Which operators carry a lower bound: 3 electrons in 3 orbitals of H₃C···CH₃···CH₂CH=CH₂ with C1 1.93 Å from C5 and 1.93 Å from C9

The reacting complex H₃C···CH₃···CH₂CH=CH₂, with C1 1.93 Å from C5 and 1.93 Å from C9, in a straight line. We keep 3 electrons in 3 localized ROHF/6-31G orbitals of the doublet, and freeze the other 38. Filled in the mean field: 1 = σ(C5–C1–C9). Half filled: 2 = sp(C5) + sp(C9). Empty: 3 = σ*(C5–C1–C9).

Let a_p and b_p remove an up and a down electron from orbital p, and E_pq = a_p†a_q + b_p†b_q. Then H = Σ h_pq E_pq + ½ Σ (pq|rs) (E_pq E_rs − δ_qr E_ps) is defined by these rounded integrals, with h_pq = h_qp and (pq|rs) = (qp|rs) = (rs|pq). Any others are set to zero. That can drop small repulsion integrals, apart from their mean field, which we add to h. With that and the rounding, this H is only a model of the active space. Energies are in millihartree.
h11 = −1175, h22 = −833, h33 = −650, h12 = −7, h13 = 70, h23 = −25
(11|11) = 421, (11|22) = 349, (11|33) = 438, (22|22) = 351, (22|33) = 355, (33|33) = 493
(12|12) = 118, (13|13) = 106, (23|23) = 99
(11|12) = 21, (11|13) = −45, (11|23) = 18, (22|12) = −13, (22|13) = 28, (22|23) = −13, (33|12) = 12, (33|13) = −76, (33|23) = 12
(12|13) = 10, (12|23) = 104, (13|23) = 8

E₀ is the lowest energy of this finite-basis H for 3 electrons with total spin 1/2. ⟨H⟩ is linear in the moments γ_pq = ⟨E_pq⟩ and Γ(pq|rs) = ⟨E_pq E_rs⟩ − δ_qr γ_ps, the spin-free one- and two-electron reduced density matrices (RDMs). As H is real, we can take the state to be real, with γ_pq = γ_qp and Γ(pq|rs) = Γ(rs|pq) = Γ(qp|sr). Minimizing ⟨H⟩ over all values of the moments that meet a chosen set of necessary conditions is a semidefinite program, and gives a lower bound (the variational 2-RDM method, or bootstrap).

Our operators are the excitations E_pq, the triplet excitations M_pq = √6 b_p†a_q, the singlet pairs S_pq = b_q a_p + b_p a_q, the triplet pairs T_pq = √6 a_q a_p, the hole pairs S† and T†, and c_p = √2 a_p and c†. The square roots only clear fractions. Averaging a state over all directions of its spin leaves γ and Γ unchanged, so we always do so, for trial states too. Then γ and Γ determine the averages of our operators' products. Normal ordering gives
⟨M_pq†M_rs⟩ = 3δ_pr γ_qs − Γ(qp|rs) − 2Γ(qs|rp)
⟨S_pq†S_rs⟩ = Γ(pr|qs) + Γ(ps|qr)
For holes, add 2δ_pq w_rs + 2δ_rs w_pq − δ_ps w_rq − δ_rq w_ps to each Γ(pq|rs), where w = δ − γ.

The N-representability conditions that we impose are:
- Sum rules, two for the number of electrons and one for the total spin: R = Σ γ_pp − 3, R_pq = Σ_r Γ(pq|rr) − 2γ_pq and V = Σ Γ(pq|qp) are zero.
- Box bounds: 0 ≤ γ_pp ≤ 2, 0 ≤ Γ(pp|qq) ≤ 4, and any other γ is within ±1 and Γ within ±2.
- ⟨A†A⟩ ≥ 0 for each single operator A above.
- The square O†O has ⟨O†O⟩ ≥ 0 for every real combination O of the operators in a chosen basis, so that their moment matrix ⟨A†B⟩ is positive semidefinite. It has a block for each type of operator, and the constant 1 counts as type E. Complete blocks give the P (S, T), Q (S†, T†) and G (E, M) conditions.

This H is small enough to diagonalize, so we do that first. To make a trial state, we take the main kets of the exact lowest state, and optimize and round their amplitudes. This trial state, which we don't normalize, gives an upper bound. In its kets, pq creates the singlet pair a_p†b_q† + a_q†b_p†, pp creates a_p†b_p†, and a lone p creates a_p†.
ψ = 100|11 2⟩ − 11|33 2⟩ + 9|23 1⟩ − 7|12 3⟩ + 2|22 1⟩
Its energy is U ≈ −2219.511, and its correlation energy, counted from its first ket, is 38. The orbitals hold 1.94, 1.00 and 0.06 electrons. By the gap we mean U minus the lower bound, and by a gain or loss a rise or fall of the lower bound. We also use E₀ to judge our progress and decide when to stop.

We start with all 43 operators in the basis. The bound is then −2221.137, and the gap is 1.626. Adding the T1 and T2 conditions as well, ⟨O†O + OO†⟩ ≥ 0 for every cubic O, would leave 0.214. The question is which of our operators the bound needs, if we let the gap grow to a limit of about 14. Choices are made before rounding, and ties or very near ties are broken arbitrarily. Gains, losses and computed bounds follow from the rounded gaps, so a very small gain or loss shows as zero. Moments, matrix entries, weights and other diagnostics are each rounded from unrounded values, so they can disagree in the last digits, or show as zero when small. Numbers are computed in floating point unless they are called proved. Proved bounds are rounded outwards, and the windows between them come from the printed numbers, as do percentages. By the minimizer we mean the optimal moments, taken near their analytic centre if they aren't unique.

Leaving aside the smallest blocks:
block | operators | gap without it | gap with no other block
E | 10 | 1.631 | 24.20
M | 9 | 2.188 | 105.1
S | 6 | 2.247 | 257.6
S† | 6 | 3.28 | 206.9
T | 3 | 1.626 | 2336
T† | 3 | 1.626 | 2249

The dual solution is a certificate: it writes ⟨H⟩ as the bound plus nonnegative terms, such as weighted squares. A term's slack is its value in ψ, so the slacks add up to the gap and show where the bound, or ψ, falls short. In a tight certificate, an operator's square can therefore have a large weight only if the operator nearly annihilates ψ. A certificate's split into squares isn't unique, so squares that we quote in different places can come from different splits.

These are some of the certificate's main squares:
weight | operator | slack
161 | S13† − 0.16 S11† + 0.15 S22† − 0.03 S33† + … | 0.02
129 | M13 − 0.15 M22 − 0.12 M31 − 0.08 M33 + … | 0.72
111 | S13 − 0.39 S33 − 0.24 S22 − 0.04 S11 + … | 0.08
107 | E23 + 0.96 E12 + 0.26 E21 − 0.26 + … | 0.54
49 | S12† + 0.24 S23† − 0.08 S22† + 0.08 S11† + … | 0.13
38 | S22† + 0.51 S11† + 0.07 S33† + 0.04 S23† | 0.07
23 | S23 + 0.25 S12 − 0.22 S22 − 0.07 S33 + … | 0.06
Since S13† puts an electron into the nearly full σ(C5–C1–C9), it nearly annihilates ψ, and its square averages to only 0.0008 there.
To see why M13 and M22 go together, note that M13|23 1⟩ = M22|11 2⟩ and M13|12 3⟩ = −M22|11 2⟩. In ψ, |23 1⟩, |12 3⟩ and |11 2⟩ have amplitudes 9, −7 and 100, so they cancel in M13 − 0.16 M22. Its square averages to 0.057 in ψ, against 0.14 for M13 alone.
Note that S33|33 2⟩ = S11|11 2⟩. These kets have amplitudes −11 and 100 in ψ, so they cancel in S33 + 0.11 S11. Its square averages to 0 in ψ, against 0.046 for S33 alone.

Losses from leaving out sum rules instead: the R_pp → 0.011; the other R_pq → 0.000; the spin rules → 3.20; all but R → 3.44.

We first remove the whole of blocks E, T, T†, c and c†, which leaves a gap of 1.631. We then try removing each operator in turn, and drop M12, M23 and M32, which add little. That leaves a gap of 1.646. From here we remove one operator at a time. Removing an operator is like adding an infinite ε to its diagonal entry in the moment matrix. As ε grows, the bound falls at the rate Z, the operator's diagonal entry in the certificate's Gram matrix. But Z shrinks as other operators take over, at first over the range r = −Z/(dZ/dε). So Zr is a rough guide to the loss. It is usually too low, and far too low if the others can't take over fully. One extra solve gives Z and r for every operator, from the interior-point solver's Hessian on the central path at a barrier weight of gap/200. The first time, we try every removal by solving again. After that we try the four with the least Zr, five at random, and those that lost least when last tried. We take the one that loses least, and the tables show it with a random sample of the others that we tried.

With 18 operators left, the gap is 1.646. We try 18 removals, and show 6.
operator | Z | r | Zr | loss
M21 | 0.0050 | 3.3 | 0.017 | 0.038
M22 | 2.7 | 0.86 | 2.3 | 0.544
S11 | 0.43 | 0.76 | 0.33 | 1.37
S13 | 138 | 0.00034 | 0.047 | 1.227
S33 | 26 | 0.023 | 0.60 | 20.76
S23† | 9.0 | 0.66 | 5.9 | 12.02
We remove M21, which moves an electron from σ(C5–C1–C9) to sp(C5) + sp(C9) and flips its spin.

With 17 operators left, the gap is 1.684. We try 8 removals, and show 5.
operator | Z | r | Zr | loss
M11 | 0.73 | 0.049 | 0.036 | 0.073
M22 | 2.6 | 0.74 | 1.9 | 0.506
M33 | 0.82 | 0.048 | 0.039 | 0.073
S12 | 9.4 | 0.54 | 5.1 | 10.47
S33† | 0.42 | 0.67 | 0.28 | 1.087
We remove M11, which flips the spin in σ(C5–C1–C9).
The new minimizer has Γ(13|13) = −0.25 (−0.21 in ψ; coefficient 106 in ⟨H⟩, counting every term with this moment). For A = M13, B = M22, C = M31 and D = M11,
⟨A†A⟩ = 3γ33 − 2Γ(11|33) − Γ(13|31) = 0.162059
⟨A†B⟩ = −2Γ(12|23) − Γ(13|22) = 0.50433, ⟨B†B⟩ = 3γ22 − 3Γ(22|22) = 2.9981
⟨A†C⟩ = −3Γ(13|13) = 0.74294, ⟨B†C⟩ = −2Γ(12|23) − Γ(13|22) = 0.5043, ⟨C†C⟩ = 3γ11 − 2Γ(11|33) − Γ(13|31) = 5.7715
⟨A†D⟩ = 3γ13 − 3Γ(11|13) = 0.00913, ⟨B†D⟩ = −Γ(11|22) − 2Γ(12|21) = −0.0541, ⟨C†D⟩ = −3Γ(11|13) = 0.0590, ⟨D†D⟩ = 3γ11 − 3Γ(11|11) = 0.0961
So O = A − 0.15B − 0.114C − 0.1D has ⟨O†O⟩ = −0.000062, against 0.0061 in ψ.

With 16 operators left, the gap is 1.757. We try 9 removals, and show 8.
operator | Z | r | Zr | loss
M13 | 111 | 0.016 | 1.8 | 0.433
M22 | 2.5 | 0.45 | 1.1 | 0.433
M33 | 1.3 | 0.050 | 0.065 | 0.126
S11 | 0.53 | 0.51 | 0.27 | 2.05
S13 | 131 | 0.00033 | 0.043 | 1.198
S22 | 39 | 0.0016 | 0.062 | 32.4
S13† | 117 | 0.00030 | 0.035 | 1.68
S33† | 0.39 | 0.40 | 0.16 | 1.106
We remove M33, which flips the spin in σ*(C5–C1–C9).
The new minimizer has Γ(13|13) = −0.25 (−0.21 in ψ; coefficient 106 in ⟨H⟩). For A = M13, B = M22, C = M31 and D = M33,
⟨A†A⟩ = 3γ33 − 2Γ(11|33) − Γ(13|31) = 0.16252
⟨A†B⟩ = −2Γ(12|23) − Γ(13|22) = 0.5052, ⟨B†B⟩ = 3γ22 − 3Γ(22|22) = 2.998
⟨A†C⟩ = −3Γ(13|13) = 0.7484, ⟨B†C⟩ = −2Γ(12|23) − Γ(13|22) = 0.505, ⟨C†C⟩ = 3γ11 − 2Γ(11|33) − Γ(13|31) = 5.770
⟨A†D⟩ = −3Γ(13|33) = −0.0078, ⟨B†D⟩ = −Γ(22|33) − 2Γ(23|32) = −0.073, ⟨C†D⟩ = 3γ13 − 3Γ(13|33) = −0.061, ⟨D†D⟩ = 3γ33 − 3Γ(33|33) = 0.097
So O = A − 0.15B − 0.12C − 0.1D has ⟨O†O⟩ = −0.0011, against 0.0069 in ψ.

With 15 operators left, the gap is 1.883. We try 10 removals, and show 9.
operator | Z | r | Zr | loss
M13 | 97 | 0.0069 | 0.67 | 0.307
M22 | 2.2 | 0.21 | 0.46 | 0.307
M31 | 1.4 | 0.66 | 0.92 | 0.307
S12 | 10 | 0.34 | 3.4 | 12.93
S13 | 136 | 0.00031 | 0.042 | 1.22
S22 | 40 | 0.0014 | 0.056 | 32.3
S23 | 148 | 0.023 | 3.4 | 20.77
S12† | 166 | 0.027 | 4.5 | 35.0
S13† | 110 | 0.00025 | 0.028 | 2.57
We remove M13, which moves an electron from σ*(C5–C1–C9) to σ(C5–C1–C9) and flips its spin. That makes S11 matter more: its loss rises from 2.03 to 11.52.
The new minimizer has Γ(13|13) = −0.27 (−0.21 in ψ; coefficient 106 in ⟨H⟩). For A = M13, B = M22 and C = M31,
⟨A†A⟩ = 3γ33 − 2Γ(11|33) − Γ(13|31) = 0.1641
⟨A†B⟩ = −2Γ(12|23) − Γ(13|22) = 0.466, ⟨B†B⟩ = 3γ22 − 3Γ(22|22) = 3.00
⟨A†C⟩ = −3Γ(13|13) = 0.819, ⟨B†C⟩ = −2Γ(12|23) − Γ(13|22) = 0.47, ⟨C†C⟩ = 3γ11 − 2Γ(11|33) − Γ(13|31) = 5.78
So O = A − 0.13B − 0.13C has ⟨O†O⟩ = −0.0057, against 0.013 in ψ.

Next we remove these, with the gap after each: M22 → 2.190; M31 → 2.190.

With 12 operators left, the gap is 2.190. We try 9 removals, and show 6.
operator | Z | r | Zr | loss
S12 | 13 | 1.1 | 14 | 28.0
S13 | 116 | 0.00029 | 0.034 | 0.96
S22 | 41 | 0.0016 | 0.066 | 32.0
S23 | 213 | 7.0 | 1491 | 31.0
S13† | 98 | 0.00025 | 0.025 | 10.32
S23† | 12 | 1.1 | 13 | 28.0
We remove S13, which takes a singlet pair from σ(C5–C1–C9) and σ*(C5–C1–C9). That makes S12 matter more: its loss rises from 28.0 to 141.1.
The new minimizer has Γ(13|32) = −0.12 (0.00 in ψ; coefficient 16 in ⟨H⟩), Γ(11|33) = 0.02, Γ(12|33) = 0.00, Γ(13|31) = −0.02, Γ(22|33) = 0.06 and Γ(23|32) = 0.00. For O = S13 + 0.8 S23,
⟨O†O⟩ = [Γ(11|33) + Γ(13|31)] + 0.64[Γ(22|33) + Γ(23|32)] + 1.6[Γ(12|33) + Γ(13|32)] = 0.000 + 0.038 − 0.192 = −0.154, against 0.046 in ψ.

With 11 operators left, the gap is 3.15. We try 9 removals.
operator | Z | r | Zr | loss
S11 | 2.1 | 3.8 | 8.0 | 12.56
S12 | 14 | 44 | 616 | 141.1
S22 | 41 | 0.11 | 4.5 | 74.3
S33 | 95 | 6.2 | 589 | 31.0
S11† | 90 | 7.1 | 639 | 194.5
S13† | 117 | 0.022 | 2.6 | 617
S22† | 55 | 0.0066 | 0.36 | 502
S23† | 12 | 77 | 924 | 156.6
S33† | 1.8 | 3.5 | 6.3 | 9.71
We remove S33†, which puts a singlet pair into σ*(C5–C1–C9). That makes S11 matter more: its loss rises from 12.56 to 187.9.
The new minimizer has Γ(13|13) = −0.37 (−0.21 in ψ; coefficient 106 in ⟨H⟩), Γ(11|11) = 1.847 (1.90 in ψ), γ11 = 1.923, γ33 = 0.07 and Γ(33|33) = 0.07. For O = S11† + 0.2 S33†,
⟨O†O⟩ = [4 − 4γ11 + 2Γ(11|11)] + 0.04[4 − 4γ33 + 2Γ(33|33)] + 0.8Γ(13|13) = 0.002 + 0.154 − 0.296 = −0.140, against 0.031 in ψ.

Every removal that we try now would take the gap past our limit, so we stop. A check of all the removals shows that the cheapest, of S23†, would raise it to 161.1. We end with these 10 operators, for which the bound is −2232.37 and the gap is 12.86:
Block S: all but S13
Block S†: all but S33†

Losses don't add. Two operators that can stand in for each other lose more together than the sum, and two that need each other lose less. We try all 37 pairs that share an orbital or a block. These are the three that lose most relative to the sum, the two that lose least, and two more at random:
A | B | without A | without B | without both
S11 | S11† | 187.9 | 194.9 | 658
S12 | S23 | 171.2 | 173.5 | 222.6
S12 | S12† | 171.2 | 186.5 | 1028
S12 | S23† | 171.2 | 148.2 | 866
S23 | S23† | 173.5 | 148.2 | 971
S12† | S22† | 186.5 | 496 | 664
S13† | S22† | 616 | 496 | 725

For comparison, a greedy search upwards from an empty basis picks these, with the gap after each: S12† and S23† → 1667; S13 and S22 → 1252; S11 and S33 → 539; S23 → 333; S12 → 102.0; S22† → 82.3; S11† → 24.40.

For a proof in whole numbers, we take the conditions that we chose, and leave out operators or split blocks wherever that loses little. We then search for whole numbers near their sum-of-squares certificate for 4⟨H⟩, by lattice reduction and simulated annealing, having found nothing good enough for 2⟨H⟩. Each Gram matrix Z below is given by its lower triangle. It is positive semidefinite, since in Gaussian elimination every pivot is positive, and so Σ Z_AB ⟨A†B⟩ ≥ 0.

S23: 752
S33: 8 515
S22: −40 99 191
S12: 212 16 12 63
S11: 10 106 22 6 22
Pivots: 752, 515, 170, 0.36, 0.04

S12†: 817
S13†: 40 464
S11†: 28 62 296
S22†: −46 208 96 209
S23†: 204 32 10 −2 52
Pivots: 817, 462, 287, 94, 0.01

Single squares, with |O|² = O†O: 117|M33|² + 368|S13|²
Sum rules: −1415 R + 410 R11 + 32 R12 − 608 R13 + 106 R22 + 64 R23 + 510 R33 − 204 V
Subtract the averages of all these from 4⟨H⟩. For example, these coefficients of 4⟨H⟩ split as follows:
γ13: 560 = −656 (S†) + 1216 (sum rules)
Γ(11|13): −360 = 248 (S†) − 608 (sum rules)
Γ(12|21): 472 = 63 (S) + 817 (S†) − 408 (sum rules)
Γ(12|23): 832 = 424 (S) + 408 (S†)
Γ(13|13): 424 = 424 (S)
Γ(13|31): 424 = 368 (single squares) + 464 (S†) − 408 (sum rules)
The remainder is −8931 + Γ(33|33), which by the box bounds is at least −8931.
So E₀ ≥ −8931/4. The computed bound was −2232.37, so this shorter proof gives up 0.38.

With the trial state, we have proved −2232.75 ≤ E₀ ≤ −2219.51, a window of 13.24, or 35% of ψ's correlation energy. Our earlier diagonalization gave E₀ ≈ −2219.73, so the lower bound is off by 13.02 and the upper by 0.22.